An electron in a fourfold-symmetric island with 10 facets

In nm, the crystal is cut out by z ≥ 0, z ≤ 3, x + z ≤ 4 and x + y + z ≤ 5, with their images under x → −x, y → −y and x ↔ y. Bound the lowest eigenvalue λ of the continuum −∇² with hard walls, and the confinement energy 38.1λ/m meV for an effective mass of m = 0.2 electron masses.

Bounds are rounded outwards (lower ones down, upper ones up). Gaps, percentages and energies in meV come from the printed bounds.

facet | copies | corners | area | distance from (0, 0, 3/2) | copies×area/distance
z = 0 | 1 | (−4, −1, 0), (−1, −4, 0), (1, −4, 0), (4, −1, 0), (4, 1, 0), (1, 4, 0), (−1, 4, 0), (−4, 1, 0) | 46 | 3/2 | 92/3
z = 3 | 1 | (−1, −1, 3), (1, −1, 3), (1, 1, 3), (−1, 1, 3) | 4 | 3/2 | 8/3
x + z = 4 | 4 | (4, −1, 0), (4, 1, 0), (1, 1, 3), (1, −1, 3) | 6√2 | 5√2/4 | 96/5
x + y + z = 5 | 4 | (4, 1, 0), (1, 4, 0), (1, 1, 3) | 9√3/2 | 7√3/6 | 108/7

The volume is 23 + 2 + 20 + 21 = 66, and a ball of that volume has a lower level (Faber–Krahn), so λ ≥ 1.570. A trial state that is constant on scaled copies of the surface gives λ ≤ π²Σ(area/distance)/(3×volume) ≈ π²×67.962/(3×66.000), at most 3.388.

The section at height z has the area S = 46 − 20z + 2z² for 0 ≤ z ≤ 3. By Faber–Krahn in the plane it costs at least V = (2.4048255…)²π/S, so the lowest level of −f″ + Vf is a lower bound. With each slab's least V, integrate −f″ + Vf = 1.98f downwards from f(3) = 0:

down to z | largest S | V ≥ | −f′/f
2.8 | 5.680 | 3.19 | 5.08
2.6 | 7.520 | 2.41 | 2.57
2.4 | 9.520 | 1.90 | 1.69
2.2 | 11.68 | 1.55 | 1.19
2 | 14.00 | 1.29 | 0.850
1.8 | 16.48 | 1.10 | 0.573
1.6 | 19.12 | 0.950 | 0.327
1.4 | 21.92 | 0.828 | 0.087
1.2 | 24.88 | 0.730 | −0.165
1 | 28.00 | 0.648 | −0.451
0.8 | 31.28 | 0.580 | −0.811
0.6 | 34.72 | 0.523 | −1.33
0.4 | 38.32 | 0.474 | −2.24
0.2 | 42.08 | 0.431 | −4.72
0 | 46.00 | 0.394 | −142

With no node, λ ≥ 1.98. Among states even under x → −x and y → −y, Liu's Crouzeix–Raviart bound (9690 faces) puts the first two levels above 2.03 and 4.18. Given the second, Lehmann–Goerisch turns each Ritz upper bound into a lower one, here with polynomials on 64 tetrahedra:

degree | functions | lower | upper | gap/upper | time
2 | 68 | 2.11 | 2.40 | 12% | 10 ms
3 | 247 | 2.249 | 2.263 | 0.62% | 30 ms
4 | 608 | 2.2555 | 2.2571 | 0.071% | 70 ms
6 | 2132 | 2.25634 | 2.25658 | 0.011% | 0.5 s

With 2.25634 ≤ λ ≤ 2.25658, the energy is 429.832 to 429.879 meV, of which Faber–Krahn proves 70% and the slices 88%. The lowest level that is odd under x → −x lies in [3.7537, 3.7591], by the same method, so it is 285.2 to 286.3 meV higher.